Completing the square for a sum of exponentials

(a) A particle in three dimensions has H = −∇² + V with V = −4e^(−r) − 4e^(−3r) (ħ²/2m = 1). E₀ is its lowest energy. Bound E₀ from below by factorizing H, and from above by a trial state.
(b) As in (a), with V = −60e^(−r) − 4e^(−3r).

Bounds are rounded outwards (lower ones down, upper ones up). Gaps, and the percentages by which bounds miss, come from the rounded numbers as printed.

(a) The ground state has no node, so work among s states. On u = rψ, with u(0) = 0, H acts as −u″ + Vu. Put z = 1 − e^(−r) ∈ (0, 1), so that z′ = 1 − z and V = −8 + 16z − 12z² + 4z³.

For real W(r), integrating ‖u′ + Wu‖² by parts gives H = A†A + U, with A = d/dr + W and U = V + W′ − W² (it is enough to treat u that vanish near r = 0). As A†A ≥ 0, E₀ ≥ inf U, and a number lies under U if the difference can be written with no negative term.

With W = a/z + b, U = −(a² + a)/z² + (a − 2ab)/z − b² − 8 + 16z − 12z² + 4z³, and inf U is largest near a = −1.00 and b = 1.61. For W = 3/2 − 1/z,
  W′ = 1/z² − 1/z and W² = 1/z² − 3/z + 9/4
  U = 2/z − 41/4 + 16z − 12z² + 4z³
  z(U + 4/5) = 2 − 189z/20 + 16z² − 12z³ + 4z⁴ = (z − 1/2)²[4(z − 1)² + 39/40] + (81/40)(z − 11/18)² ≥ 0
so E₀ ≥ −4/5 = −0.8.

With W = a/z + b + kz, U = −(a² + a)/z² + (a − 2ab)/z − 2ak − b² + k − 8 + (−2bk − k + 16)z − (k² + 12)z² + 4z³, and inf U is largest near a = −1.00, b = 1.08 and k = 0.651. For W = −1/z + 16/15 + 2z/3,
  W′ = 1/z² − 1/z + 2/3 − 2z/3 and W² = 1/z² − 32/(15z) − 44/225 + 64z/45 + 4z²/9
  U = 17/(15z) − 1606/225 + 626z/45 − 112z²/9 + 4z³
  z(U + 121/225) = 17/15 − 33z/5 + 626z²/45 − 112z³/9 + 4z⁴ = (1 − z)[(z − 1/2)²(40/9 − 4z) + (1/45)(1 − z)] ≥ 0
so E₀ ≥ −121/225 > −0.53778.

Upper bound. The mean energy of any trial state is at least E₀. The state u = z e^(−ar) has ⟨zⁿ⁺¹⟩/⟨zⁿ⟩ = (n + 3)/(2a + n + 3), and kinetic energy a(a + 1). So ⟨H⟩ = a(a + 1) − 8 + 48/(2a + 3) − 72/((a + 2)(2a + 3)) + 120/((a + 2)(2a + 3)(2a + 5)), which has a minimum near a = 0.496, and a = 1/2 gives E₀ ≤ 3/4 − 8 + 12 − 36/5 + 2 = −9/20 = −0.45.

A more flexible state does better. Take u = (1 + z)φ with φ = z e^(−2r/3), so that u′/φ = 1/z + 1/3 − 8z/3. Averaging over the normalized φ², ⟨zⁿ⁺¹⟩/⟨zⁿ⟩ = 3(n + 3)/(3n + 13), so ⟨1/z²⟩ = 35/9, ⟨1/z⟩ = 5/3, ⟨z⟩ = 9/13, ⟨z²⟩ = 27/52, ⟨z³⟩ = 405/988, ⟨z⁴⟩ = 3645/10868 and ⟨z⁵⟩ = 15309/54340. Then
  norm = ⟨1 + 2z + z²⟩ = 1 + 18/13 + 27/52 = 151/52
  kinetic = ⟨1/z² + 2/(3z) − 47/9 − 16z/9 + 64z²/9⟩ = 35/9 + 10/9 − 47/9 − 16/13 + 48/13 = 262/117
  potential = ⟨−8 + 12z² − 4z³ − 4z⁴ + 4z⁵⟩ = −8 + 81/13 − 405/247 − 3645/2717 + 15309/13585 = −49226/13585
and E₀ ≤ (262/117 − 49226/13585)/(151/52) < −0.47669.

So −0.53778 ≤ E₀ ≤ −0.47669, a gap of 13% of the binding energy. Numerically (uncertified) E₀ ≈ −0.476961. On the same scale the lower bounds −0.80000 and −0.53778 miss it by 68% and 13%, and the upper bounds −0.45000 and −0.47669 by 5.7% and 0.057%. In the numerical state, and for the last W, ⟨A†A⟩ makes up 8% of E₀ + 121/225 and ⟨U + 121/225⟩ the other 92%.

(b) Put z = 1 − e^(−r) ∈ (0, 1), so that z′ = 1 − z and V = −64 + 72z − 12z² + 4z³.

With W = a/z, U = −(a² + a)/z² + a/z − 64 + 72z − 12z² + 4z³, and inf U is largest near a = −0.409. For W = −1/(3z),
  W′ = 1/(3z²) − 1/(3z) and W² = 1/(9z²)
  U = 2/(9z²) − 1/(3z) − 64 + 72z − 12z² + 4z³
  z²(U + 47) = 2/9 − z/3 − 17z² + 72z³ − 12z⁴ + 4z⁵ = (z − 1/6)²[4z(z − 4/3)² + 4895/888 + 551z/9] + (4489/7992)(z − 47/134)² ≥ 0
so E₀ ≥ −47.

With W = a/z + bz, U = −(a² + a)/z² + a/z − 2ab + b − 64 + (72 − b)z − (b² + 12)z² + 4z³, and inf U is largest near a = −0.676 and b = 6.63. For W = 19z/3 − 2/(3z),
  W′ = 2/(3z²) − 2/(3z) + 19/3 − 19z/3 and W² = 4/(9z²) − 76/9 + 361z²/9
  U = 2/(9z²) − 2/(3z) − 443/9 + 197z/3 − 469z²/9 + 4z³
  z²(U + 2726/75) = 2/9 − 2z/3 − 2897z²/225 + 197z³/3 − 469z⁴/9 + 4z⁵ = (z − 1/5)²[(1 − z)[z(2093/45 − 4z) + 272/225] + 5077/1500] + (481/180)(z − 3/25)² ≥ 0
so E₀ ≥ −2726/75 > −36.35.

Upper bound. The state u = z e^(−ar) has ⟨zⁿ⁺¹⟩/⟨zⁿ⟩ = (n + 3)/(2a + n + 3), and kinetic energy a(a + 1). So ⟨H⟩ = a(a + 1) − 64 + 216/(2a + 3) − 72/((a + 2)(2a + 3)) + 120/((a + 2)(2a + 3)(2a + 5)), which has a minimum near a = 2.51, and a = 5/2 gives E₀ ≤ 35/4 − 64 + 27 − 2 + 1/3 = −359/12 < −29.91.

A more flexible state does better. Take u = (1 + 7z)φ with φ = z e^(−4r), so that u′/φ = 1/z + 9 − 42z. Averaging over the normalized φ², ⟨zⁿ⁺¹⟩/⟨zⁿ⟩ = (n + 3)/(n + 11), so ⟨1/z²⟩ = 45, ⟨1/z⟩ = 5, ⟨z⟩ = 3/11, ⟨z²⟩ = 1/11, ⟨z³⟩ = 5/143, ⟨z⁴⟩ = 15/1001 and ⟨z⁵⟩ = 1/143. Then
  norm = ⟨1 + 14z + 49z²⟩ = 1 + 42/11 + 49/11 = 102/11
  kinetic = ⟨1/z² + 18/z − 3 − 756z + 1764z²⟩ = 45 + 90 − 3 − 2268/11 + 1764/11 = 948/11
  potential = ⟨−64 − 824z − 2140z² + 3364z³ − 532z⁴ + 196z⁵⟩ = −64 − 2472/11 − 2140/11 + 16820/143 − 1140/143 + 196/143 = −53232/143
and E₀ ≤ (948/11 − 53232/143)/(102/11) = −6818/221 < −30.85.

So −36.35 ≤ E₀ ≤ −30.85, a gap of 18% of the binding energy. Numerically (uncertified) E₀ ≈ −30.936. On the same scale the lower bounds −47.00 and −36.35 miss it by 52% and 18%, and the upper bounds −29.91 and −30.85 by 3.3% and 0.28%. In the numerical state, and for the last W, ⟨A†A⟩ makes up 12% of E₀ + 2726/75 and ⟨U + 2726/75⟩ the other 88%.